Handy–Bessis bounds for the potential 1/r + 0.5r − 2r³ + 2r⁴ (three dimensions, ℓ = 0)

A particle in three dimensions has H = ½p² + V(r), with V = 1/r + 0.5r − 2r³ + 2r⁴ and ħ = m = 1. Its angular momentum is ℓ = 0. Bound the lowest level of this sector, E₀.

Bounds, including derived ones, are rounded outwards (lower ones down, upper ones up). Widths and widening factors come from the printed numbers.

The reduced radial function u obeys −0.5u″ + Uu = Eu, with U = V, and vanishes at the origin like r. The lowest state has no node, so μₜ = ∫rᵗ Gu dr, with G = r, are the moments of a positive measure. For a test function Gh, (H − E)Gh = GR with
  R = −0.5h″ − r⁻¹h′ + (2r⁴ − 2r³ + 0.5r + r⁻¹ − E)h.
At E = E₀, ∫GRu dr = 0. Taking h = rᵗ gives
  2μₜ₊₄ − 2μₜ₊₃ + 0.5μₜ₊₁ − Eμₜ + μₜ₋₁ − 0.5t(t + 1)μₜ₋₂ = 0
With μ₀ = 1, in terms of E, μ₁, μ₋₁, μ₂ and μ₃,
  μ₄ = 0.5E − 0.25μ₁ − 0.5μ₋₁ + μ₃
  μ₅ = −0.5 + 0.5E − 0.25μ₁ + 0.5Eμ₁ − 0.25μ₂ + μ₃
  μ₆ = 1 + 0.5E − 0.75μ₁ + 0.5Eμ₁ − 0.25μ₂ + 0.5Eμ₂ + 0.75μ₃
  μ₇ = (16 + 6E + 37μ₁ + 8Eμ₁ + 2μ₋₁ − 12μ₂ + 8Eμ₂ + 8μ₃ + 8Eμ₃)/16

Their Hankel matrix must be positive, also when weighted by r⁻¹. For instance,
  μ₂μ₄ − μ₃² = 0.5Eμ₂ − 0.25μ₁μ₂ + μ₂μ₃ − 0.5μ₂μ₋₁ − μ₃² ≥ 0
  μ₃μ₅ − μ₄² = (−4E² + 4Eμ₁ − 8μ₃ − 8Eμ₃ + 8Eμ₋₁ − μ₁² + 4μ₁μ₃ + 8Eμ₁μ₃ − 4μ₁μ₋₁ − 4μ₂μ₃ + 16μ₃μ₋₁ − 4μ₋₁²)/16 ≥ 0
Where that fails, some h has R > 0, which the integral above forbids at E₀. At E = 2.3,
  h = r² − 5r + 6.4
  h′ = 2r − 5
  h″ = 2
  R = 2r⁶ − 12r⁵ + 22.8r⁴ − 12.3r³ − 4.8r² + 15.7r − 22.72 + 11.4r⁻¹
R is positive for r > 0, with minimum 0.065 at r ≈ 0.971. As h > 0 too, the local energy E + R/h exceeds E, and E₀ > 2.3 (Barta).
At E = 4.4,
  h = r⁴ − 6.6r³ + 14.5r² − 10.5r
  h′ = 4r³ − 19.8r² + 29r − 10.5
  h″ = 12r² − 39.6r + 29
  R = 2r⁸ − 15.2r⁷ + 42.2r⁶ − 49.5r⁵ + 13.3r⁴ + 37.29r³ − 85.65r² + 100.3r − 54 + 10.5r⁻¹
R is positive for r > 0, with minimum 0.21 at r ≈ 0.524. Here h changes sign at r ≈ 1.72. Kept only where h < 0, so that hR < 0, the test function is a trial state of energy below E, so E₀ < 4.4.
The table has the best bounds found as more moments are used, each with an exactly checked h. Diagonalization guides the search for E. The interval's width is relative to the first excitation energy in this sector, E₁ − E₀ ≈ 4.94.

moments up to | matrix size | E₀ | width | seconds
r⁴ | 3 | ≥ 1.4 | — | 0.02
r⁶ | 4 | ≥ 2.4 | — | 0.02
r⁸ | 5 | [3.03, 4.2] | 0.24 | 0.03
r¹⁰ | 6 | [3.38, 3.68] | 0.061 | 0.04
r¹² | 7 | [3.471, 3.545] | 0.015 | 0.04
r¹⁴ | 8 | [3.500, 3.518] | 0.0036 | 0.06
r¹⁶ | 9 | [3.5064, 3.5102] | 7.7×10⁻⁴ | 0.08
r²⁰ | 11 | [3.50826, 3.50844] | 3.6×10⁻⁵ | 0.1
r²⁴ | 13 | [3.5083460, 3.5083531] | 1.4×10⁻⁶ | 0.2
r²⁸ | 15 | [3.50834954, 3.50834983] | 5.9×10⁻⁸ | 0.3

With moments up to r¹⁰: leaving out the matrix weighted by r⁻¹ widens the interval to [1.2, 4.2], by a factor of 10. Any positive factor may multiply both the measure and the test function, which changes the recursion. With moments up to r¹⁰, and factors scaled to the diagonalized state's size:

factor | E₀ | width
exp(−0.7r) | [3.28, 3.60] | 0.065
exp(−2r) | [3.37, 3.74] | 0.075
exp(−4r) | [3.20, 3.73] | 0.11
exp(−0.3r²) | [3.37, 3.546] | 0.036
exp(−r²) | [3.497, 3.57] | 0.015
exp(−2r²) | [3.484, 3.61] | 0.026

With the factor exp(−r²),
  R = −0.5h″ + (2r − r⁻¹)h′ + (2r⁴ − 2r³ − 2r² + 0.5r + 3 + r⁻¹ − E)h
  2μₜ₊₄ − 2μₜ₊₃ − 2μₜ₊₂ + 0.5μₜ₊₁ + [(2t + 3) − E]μₜ + μₜ₋₁ − 0.5t(t + 1)μₜ₋₂ = 0
At E = 3.49,
  h = r⁶ − 4.5r⁵ + 6.4r⁴ − 4.5r³ + 2.77r² + 1.6r + 2.3
  h′ = 6r⁵ − 22.5r⁴ + 25.6r³ − 13.5r² + 5.54r + 1.6
  h″ = 30r⁴ − 90r³ + 76.8r² − 27r + 5.54
  R = 2r¹⁰ − 11r⁹ + 19.8r⁸ − 12.3r⁷ + 11r⁶ − 31.935r⁵ + 16.174r⁴ + 42.69r³ − 62.5773r² + 33.336r − 7.837 + 0.7r⁻¹
R is positive for r > 0, with minimum 0.015 at r ≈ 1.20. Also h > 0, so E₀ > 3.49.
At E = 3.6,
  h = r⁴ − 1.6r³ + 0.45r² − 1.4r − 1.2
  h′ = 4r³ − 4.8r² + 0.9r − 1.4
  h″ = 12r² − 9.6r + 0.9
  R = 2r⁸ − 5.2r⁷ + 2.1r⁶ + 6.1r⁴ − 2.215r³ − 8.37r² + 7.49r − 2.03 + 0.2r⁻¹
R is positive for r > 0, with minimum 0.015 at r ≈ 0.808. Here h changes sign at r ≈ 1.92, so E₀ < 3.6.

moments up to | E₀ with this factor | width | seconds
r⁴ | ≥ 2.2 | — | 0.02
r⁶ | [3.10, 4.6] | 0.30 | 0.03
r⁸ | [3.25, 3.59] | 0.069 | 0.03
r¹⁰ | [3.497, 3.57] | 0.015 | 0.03
r¹² | [3.499, 3.5120] | 0.0026 | 0.04
r¹⁴ | [3.5072, 3.5094] | 4.5×10⁻⁴ | 0.04
r¹⁶ | [3.50822, 3.50861] | 7.9×10⁻⁵ | 0.06
r²⁰ | [3.5083482, 3.508359] | 2.2×10⁻⁶ | 0.1
r²⁴ | [3.50834963, 3.50834989] | 5.3×10⁻⁸ | 0.2

Together, these bounds put E₀ in [3.50834963, 3.50834983].

Let E* be the lowest level for ℓ = 1. With test functions r² exp(−r²) h,
  R = −0.5h″ + (2r − 2r⁻¹)h′ + (2r⁴ − 2r³ − 2r² + 0.5r + 5 + r⁻¹ − E)h
  2μₜ₊₄ − 2μₜ₊₃ − 2μₜ₊₂ + 0.5μₜ₊₁ + [(2t + 5) − E]μₜ + μₜ₋₁ − 0.5t(t + 3)μₜ₋₂ = 0
  μ₄ = −2.5 + 0.5E − 0.25μ₁ − 0.5μ₋₁ + μ₂ + μ₃
  μ₅ = −3 + 0.5E − 3.75μ₁ + 0.5Eμ₁ + 0.5μ₋₁ + 0.75μ₂ + 2μ₃
  μ₆ = −3 + E − 4.5μ₁ + 0.5Eμ₁ − 2.75μ₂ + 0.5Eμ₂ + 2.75μ₃
At E = 4.85,
  h = r⁴ − 5.5r³ + 9r² − 4.8r + 3.5
  h′ = 4r³ − 16.5r² + 18r − 4.8
  h″ = 12r² − 33r + 18
  R = 2r⁸ − 13r⁷ + 27r⁶ − 16.1r⁵ + 4r⁴ − 25.725r³ + 8.45r² + 49.93r − 49.275 + 13.1r⁻¹
R is positive for r > 0, with minimum 0.13 at r ≈ 1.23. Also h > 0, so E* > 4.85.
At E = 5.3,
  h = r⁴ + 10r³ − 10r² − 21r − 15
  h′ = 4r³ + 30r² − 20r − 21
  h″ = 12r² + 60r − 20
  R = 2r⁸ + 18r⁷ − 42r⁶ − 41.5r⁵ + 44.7r⁴ + 125r³ − 21.5r² − 143.2r + 33.5 + 27r⁻¹
R is positive for r > 0, with minimum 0.14 at r ≈ 0.864. Here h changes sign at r ≈ 2.01, so E* < 5.3.
Moments up to r²⁴ put E* in [5.07684528, 5.07684551], and E* − E₀ in [1.56849545, 1.56849588].